Counting the levels of FN¹⁵⁺ under −3.125 at R = 4

An electron in ℝ³ has H = −½Δ − 9/r_A − 7/r_B in atomic units, with A and B fixed 4 apart. How many states, not counting spin, lie below E = −3.125?

Intervals for energies are rounded outwards (lower ends down, upper ends up).

The united atom, of charge 16, has n < 32/5 there, or 1 + 4 + 9 + 16 + 25 + 36 = 91 states. The classical phase space holds 64.0. None of this is a proof.

With ξ = (r_A+r_B)/4, η = (r_B−r_A)/4 and axial angular momentum ±m, 2r_Ar_B(H + 3.125) splits into
X = −∂(ξ²−1)∂ + m²/(ξ²−1) + 25(ξ²−1) − 64ξ and Y = −∂(1−η²)∂ + m²/(1−η²) + 25(1−η²) − 8η.
Its positive prefactor keeps the number of negative directions, so each pair of eigenvalues with αᵢ + βⱼ < 0 is one level under −3.125, whose united-atom name has l = j+m and n = i+l+1. On Laguerre and Legendre series X and Y are diagonal plus squares. Dropping all squares gives αᵢ ≥ 10(2i+m+1) − m²/4 − 98.56 and βⱼ ≥ l(l+1) − 8. Keeping the squares among the first N and L coefficients raises these floors, and setting the other coefficients to zero gives ceilings. That brackets the number of levels at each m:
N | L | m=0 | m=1 | m=2 | m=3 | m=4 | m≥5 | states | time
0 | 0 | 0–37 | 0–27 | 0–19 | 0–11 | 0–7 | 0–4 | 0–173 | 2 ms
2 | 3 | 6–34 | 6–23 | 5–16 | 3–8 | 1–2 | 0 | 36–132 | 10 ms
3 | 5 | 13–30 | 10–17 | 6–9 | 3 | 1 | 0 | 53–90 | 20 ms
4 | 7 | 18–23 | 12–13 | 7 | 3 | 1 | 0 | 64–71 | 20 ms
5 | 9 | 18 | 12 | 7 | 3 | 1 | 0 | 64 | 30 ms

Here are the eigenvalues, each certified to a unit in its last place, and the last β with which each α has a negative sum. All of them grow with m, so the first empty m ends the list.
m = 0: α = −62.06, −50.36, −33.35, −12.51, 11.47, …; β = 1.80, 15.95, 18.94, 27.37, 33.58, 43.32, 55.07, 68.93, …. −62.06 pairs up to 55.07 (1sσ to 7iσ); −50.36 pairs up to 43.32 (2sσ to 7hσ); −33.35 pairs up to 27.37 (3sσ to 6fσ); −12.51 pairs up to 1.80 (4sσ).
m = 1: α = −58.2, −43.1, −23.9, −1.4, …; β = 11.6, 23.2, 26.3, 34.3, 43.6, 55.3, 69.1, …. −58.2 pairs up to 55.3 (2pπ to 7iπ); −43.1 pairs up to 34.3 (3pπ to 6gπ); −23.9 pairs up to 23.2 (4pπ, 5dπ).
m = 2: α = −53.6, −35.8, −14.6, …; β = 21.3, 30.1, 35.3, 44.6, 56.0, …. −53.6 pairs up to 44.6 (3dδ to 6hδ); −35.8 pairs up to 35.3 (4dδ to 6gδ).
m = 3: α = −48.4, −28.4, …; β = 31.0, 38.3, 46.2, 57.3, …. −48.4 pairs up to 46.2 (4fφ to 6hφ).
m = 4: α = −42.8, −20.8, …; β = 41.0, 48.9, …. −42.8 pairs up to 41.0 (5gγ).
m = 5: α = −37.0, …; β = 52.1, …. No sum is negative.
That makes exactly 18 + 2×(12 + 7 + 3 + 1) = 64 states.

The last level in is 6gδ, in [−3.151, −3.150], and the first out is 7gσ, in [−3.113, −3.112]. Phase space was right to the digits shown.

At R = 2, X's last terms become 6.25(ξ²−1) − 32ξ, and Y's 6.25(1−η²) − 4η.
m = 0: α = −41.5, −32.9, −24.9, −13.7, 0.1, …; β = 0.8, 6.4, 9.3, 15.3, 23.2, 33.2, 45.2, …. −41.5 pairs up to 33.2 (1sσ to 6hσ); −32.9 pairs up to 23.2 (2sσ to 6gσ); −24.9 pairs up to 23.2 (3sσ to 7gσ); −13.7 pairs up to 9.3 (4sσ to 6dσ).
m = 1: α = −41.2, −31.0, −20.5, −7.7, 7.4, …; β = 5.5, 10.1, 15.5, 23.4, 33.3, 45.3, …. −41.2 pairs up to 33.3 (2pπ to 6hπ); −31.0 pairs up to 23.4 (3pπ to 6gπ); −20.5 pairs up to 15.5 (4pπ to 6fπ); −7.7 pairs up to 5.5 (5pπ).
m = 2: α = −40.218, −28.633, −16.208, −1.894, …; β = 10.732, 16.216, 23.790, 33.583, 45.459, …. −40.218 pairs up to 33.583 (3dδ to 6hδ); −28.633 pairs up to 23.790 (4dδ to 6gδ); −16.208 pairs up to 10.732 (5dδ).
m = 3: α = −38.9, −25.9, −11.9, …; β = 17.2, 24.5, 34.1, 45.8, …. −38.9 pairs up to 34.1 (4fφ to 6hφ); −25.9 pairs up to 24.5 (5fφ, 6gφ).
m = 4: α = −37.2, −23.0, …; β = 25.5, 34.7, 46.3, …. −37.2 pairs up to 34.7 (5gγ, 6hγ).
m = 5: α = −35.37, …; β = 35.64, …. No sum is negative.
That makes exactly 19 + 2×(13 + 8 + 5 + 2) = 75 states. From R = 4, the list gains 5fφ, 5dδ, 5pπ, 5pσ, 6hγ, 6gφ, 6fπ, 6dσ and 7gσ but loses 7iπ, 7iσ and 7hσ.

At R = 8, X's last terms become 100(ξ²−1) − 128ξ, and Y's 100(1−η²) − 16η.
m = 0: α = −114.3, −83.4, −47.4, −7.3, 36.5, …; β = 3.8, 34.1, 41.2, 67.6, 73.6, 93.9, 99.2, 112.9, 126.7, …. −114.3 pairs up to 112.9 (1sσ to 8kσ); −83.4 pairs up to 73.6 (2sσ to 6gσ); −47.4 pairs up to 41.2 (3sσ to 5dσ); −7.3 pairs up to 3.8 (4sσ).
m = 1: α = −100.2, −66.6, −28.4, 13.7, …; β = 23.6, 52.1, 58.7, 82.6, 87.9, 103.4, …. −100.2 pairs up to 87.9 (2pπ to 6hπ); −66.6 pairs up to 58.7 (3pπ to 5fπ); −28.4 pairs up to 23.6 (4pπ).
m = 2: α = −85.7, −49.6, −9.3, …; β = 43.4, 69.9, 75.9, 96.6, …. −85.7 pairs up to 75.9 (3dδ to 5gδ); −49.6 pairs up to 43.4 (4dδ).
m = 3: α = −71.0, −32.5, …; β = 63.1, 87.5, …. −71.0 pairs up to 63.1 (4fφ).
m = 4: α = −55.9, …; β = 82.9, …. No sum is negative.
That makes exactly 17 + 2×(9 + 4 + 1) = 45 states. From R = 4, the list gains 8kσ but loses 5gγ, 5gφ, 5fδ, 5dπ, 6hφ, 6hδ, 6gδ, 6gπ, 6fσ, 7iπ and 7hσ.